A two-dimensional donor in a quarter disc with a harmonic potential: local-energy bounds

In effective atomic units, H = −½∇² − 1/r + 0.00125r² acts in the 2D continuum region r < 10, 0 < φ < π/2, with ψ = 0 at r = 10 and ψ = 0 on the flat part of the boundary. Bound E, the second level with the angular factor sin 2φ, from both sides. Levels are counted within that sector.

Bounds, including intermediate ones, are rounded outwards (lower ones down, upper ones up). Gaps and shortfalls come from the printed numbers.

The term 0.00125r² is at least 0. Removing the wall at r = 10 lowers every level, to the Coulomb level n = 2 + 3/2 = 7/2, so E ≥ −1²/(2·3.5²) ≥ −0.04082. A share 0.48 of the kinetic energy holds −1/r above its level n = 5/2, −0.08/0.48. The other 0.52 sees the empty cavity, whose second level exceeds 0.3542, so E ≥ 0.52·0.3542 − 0.08/0.48 ≥ 0.01751. The tangent 1/r ≤ (3/2)/r² + 1/6 turns the empty cavity's Bessel order 2 into 1. That function's second positive zero exceeds 7.015, so E ≥ 7.015²/200 − 1/6 ≥ 0.07938.

The angular factor is an eigenfunction of the angular Laplacian with eigenvalue −4. Put r = 10x and write the radial function as r² f(x). On 0 < x < 1,
  Hf = [−x f″ − 5f′ − (20 − 25x³)f]/(200x).
The boundary condition is f(1) = 0. Any such f with one simple node and a bounded local energy e = Hf/f is the second eigenfunction of H − e, with eigenvalue 0, so E lies between the extremes of e. The node is put at x = 1/2. For e to stay finite, f needs f′(0) = −4f(0) (the cusp), f″(1) = −5f′(1) and f″(1/2) = −10f′(1/2).

The simplest choice is f = 93 − 372x + 387x² + 128x³ − 396x⁴ + 160x⁵ = (1 − x)(1 − 2x)(93 − 93x − 78x² + 80x³). Then e = (2796 − 2040x + 725x² − 2325x³ − 1950x⁴ + 2000x⁵)/(18600 − 18600x − 15600x² + 16000x³), which is least at x = 1 and greatest near x = 0.65, so −1.985 ≤ E ≤ 0.24.

Degree 6 allows:
  f = (1 − x)(1 − 2x)(39 − 39x − 60x² + 98x³ − 36x⁴) = 39 − 156x + 135x² + 200x³ − 450x⁴ + 304x⁵ − 72x⁶,
  f′ = −156 + 270x + 600x² − 1800x³ + 1520x⁴ − 432x⁵,
  f″ = 270 + 1200x − 5400x² + 6080x³ − 2160x⁴,
  200x·Hf = 1500x − 6900x² + 11375x³ − 8580x⁴ + 1615x⁵ + 6440x⁶ − 11250x⁷ + 7600x⁸ − 1800x⁹,
  e = (300 − 480x + 235x² − 51x³ − 300x⁴ + 490x⁵ − 180x⁶)/(1560 − 1560x − 2400x² + 3920x³ − 1440x⁴).
Expand both polynomials in x^j(1 − x)^(6 − j):
j | numerator | denominator | ratio
0 | 300 | 1560 | 0.192
1 | 1320 | 7800 | 0.169
2 | 2335 | 13200 | 0.177
3 | 2089 | 9920 | 0.211
4 | 657 | 3720 | 0.177
5 | 77 | 840 | 0.092
6 | 14 | 80 | 0.175
The denominators are positive, so f has no other zero and e is a weighted mean of the ratios. Rows 5 and 3, rounded outwards, prove 0.091 ≤ E ≤ 0.211. Subdivision sharpens that to 0.144 ≤ E ≤ 0.193, with e least near x = 0.91.

Degree 9 does better:
  f = (1 − x)(1 − 2x)(37 − 37x − 50x² + 37x³ + 115x⁴ − 175x⁵ + 93x⁶ − 18x⁷) = 37 − 148x + 135x² + 113x³ − 96x⁴ − 446x⁵ + 848x⁶ − 647x⁷ + 240x⁸ − 36x⁹,
  f′ = −148 + 270x + 339x² − 384x³ − 2230x⁴ + 5088x⁵ − 4529x⁶ + 1920x⁷ − 324x⁸,
  f″ = 270 + 678x − 1152x² − 8920x³ + 25440x⁴ − 27174x⁵ + 13440x⁶ − 2592x⁷,
  200x·Hf = 1340x − 5073x² + 1737x³ + 18290x⁴ − 38585x⁵ + 35684x⁶ − 12500x⁷ − 11738x⁸ + 21920x⁹ − 16175x¹⁰ + 6000x¹¹ − 900x¹²,
  e = (1340 − 1053x − 4102x² + 8090x³ − 6111x⁴ + 1171x⁵ + 3235x⁶ − 4375x⁷ + 2325x⁸ − 450x⁹)/(7400 − 7400x − 10000x² + 7400x³ + 23000x⁴ − 35000x⁵ + 18600x⁶ − 3600x⁷).
Expand both polynomials in x^j(1 − x)^(9 − j):
j | numerator | denominator | ratio
0 | 1340 | 7400 | 0.1811
1 | 11007 | 59200 | 0.1859
2 | 35714 | 197200 | 0.1811
3 | 62452 | 351800 | 0.1775
4 | 66159 | 375400 | 0.1762
5 | 43526 | 255400 | 0.1704
6 | 18631 | 113800 | 0.1637
7 | 5210 | 32400 | 0.1608
8 | 871 | 5400 | 0.1613
9 | 70 | 400 | 0.1750
Rows 7 and 1, rounded outwards, prove 0.1608 ≤ E ≤ 0.1860. Subdivision sharpens that to 0.1642 ≤ E ≤ 0.1829, with e least near x = 0.85.

The next level in the sector is Δ ≈ 0.292 higher. Polynomials that share a numerical solution's node, near x = 0.5057, are fitted to flatten e about its energy. Checked exactly, they give:
degree | lower | upper | gap/Δ | seconds
7 | 0.160 | 0.183 | 0.079 | 0.01
9 | 0.17229 | 0.17294 | 0.0022 | 0.02
11 | 0.172597 | 0.172610 | 4.5e-5 | 0.03
13 | 0.17260311 | 0.17260336 | 8.6e-7 | 0.04

At E ≈ 0.1726 the eigenfunction's series begins 1 − 4x + 3.79x² + 2.97x³ − 5.16x⁴ − 2.20x⁵, and f/37 begins 1 − 4x + 3.65x² + 3.05x³ − 2.59x⁴ − 12.1x⁵. The printed f of degree 9 has ⟨r⟩ ≈ 5.572, against 5.560 for the eigenfunction (both uncertified). Its bounds are 0.064 Δ apart, while its mean energy is only 8.0e-5 Δ below E (from unrounded values). With the node held at 1/2, the fit of degree 13 gives only 0.165 ≤ E ≤ 0.183, a gap of 0.062 Δ. The comparison bounds fall short of the best upper bound by 0.73 Δ (free atom), 0.53 Δ (shared kinetic energy) and 0.32 Δ (inverse-square tangent).

Local-energy bounds on the same level with ∂ψ/∂r = −σψ at r = 10:
σ | lower | upper
0 | 0.07561 | 0.07562
0.1 | 0.08930 | 0.08931
1 | 0.14092 | 0.14093
∞ (ψ = 0) | 0.17260 | 0.17261